Particular solutions in a convex pentagon

The vertices are A(0, 0), B(8, 0), C(9, 8), D(1, 7) and E(0, 5), anticlockwise. Enclose the lowest eigenvalues of the continuum −∇² with hard walls.

Bounds are rounded outwards (lower ones down, upper ones up), and the relative error ε is rounded up.

In polar coordinates about a corner, with θ = 0 on the next side and continuous across the polygon, write [ν] = J_ν(0.567r) sin νθ. If ν is a multiple of 180°/angle, this vanishes on both adjacent sides. The sum u of the terms below solves −∇²u = 0.567²u exactly, and is fitted to be small on the walls. Every fit starts from an accurate finite-element estimate of the level.

corner | angle | terms | r, θ at (4.5, 3.5) | value there
A | 90° | −2.91[2] − 1.8[4] | 5.701, 37.9° | −1.501
B | 97.13° | −0.3[1.853] + 0.53[3.707] | 4.950, 52.1° | −0.165
C | 75.75° | 3.91[2.376] | 6.364, 37.9° | 1.807
D | 123.69° | 1.1[1.455] + 1.78[2.911] + 1.84[4.366] | 4.950, 71.6° | 0.192
E | 153.43° | 0.27[1.173] + 0.35[2.346] − 3.2[3.519] − 1.68[4.693] | 4.743, 71.6° | 0.664

side | u at its midpoint, corner by corner | proved bound on its size along the side
AB | 0.285 + 0.193 − 0.490 = −0.012 | 0.033
BC | −0.565 − 0.321 + 0.882 = −0.004 | 0.028
CD | 0.484 + 0.168 − 0.657 = −0.005 | 0.028
DE | −0.1132 − 0.0781 + 0.2088 = 0.0175 | 0.019
EA | −0.2038 − 0.3759 + 0.5880 = 0.0083 | 0.019

On the disc of radius 3.5 about (4.5, 3.5), the angular mean of u is 0.997 J₀(0.567r), whose square integrates to 0.997²π×3.5²(J₀² + J₁²), with J₀ = 0.233 and J₁ = 0.578 at the rim. So ‖u‖ ≥ 3.85. Then ε = (wall maximum)√area/‖u‖ ≤ 0.033√62/3.85 ≤ 0.068, and Moler–Payne puts a level between 0.567²/(1 ± ε), in [0.301, 0.345]. It is λ₁, since finite elements prove λ₂ ≥ 0.725. Longer sums, with the wavenumber refitted, give:

terms | relative error ε | lower | upper | time
16 | 0.0060 | 0.3189 | 0.3229 | 0.2 s
24 | 0.00033 | 0.32079 | 0.32101 | 0.2 s
32 | 1.8×10⁻⁵ | 0.320893 | 0.320905 | 0.3 s
40 | 1.9×10⁻⁶ | 0.3208984 | 0.3208997 | 0.3 s
48 | 1.4×10⁻⁷ | 0.320899024 | 0.320899115 | 0.4 s

With one corner left out and all 32 terms placed at the others, ε is 0.015 without E (ν = 1.173), 0.0086 without D (ν = 1.455), 0.0013 without B (ν = 1.853), 0.00045 without C (ν = 2.376) and 0.00012 without A (ν = 2).

Higher levels are enclosed in the same way, and numbered by finite-element bounds on their neighbours.

level | the one before ≤ | the next ≥ | ε, 48 terms | enclosure
2 | 0.321 | 0.864 | 1.3×10⁻⁷ | 0.73129150 to 0.73129170
3 | 0.732 | 1.24 | 1.6×10⁻⁷ | 0.87271084 to 0.87271113
4 | 0.873 | 1.44 | 7.2×10⁻⁷ | 1.2594680 to 1.2594699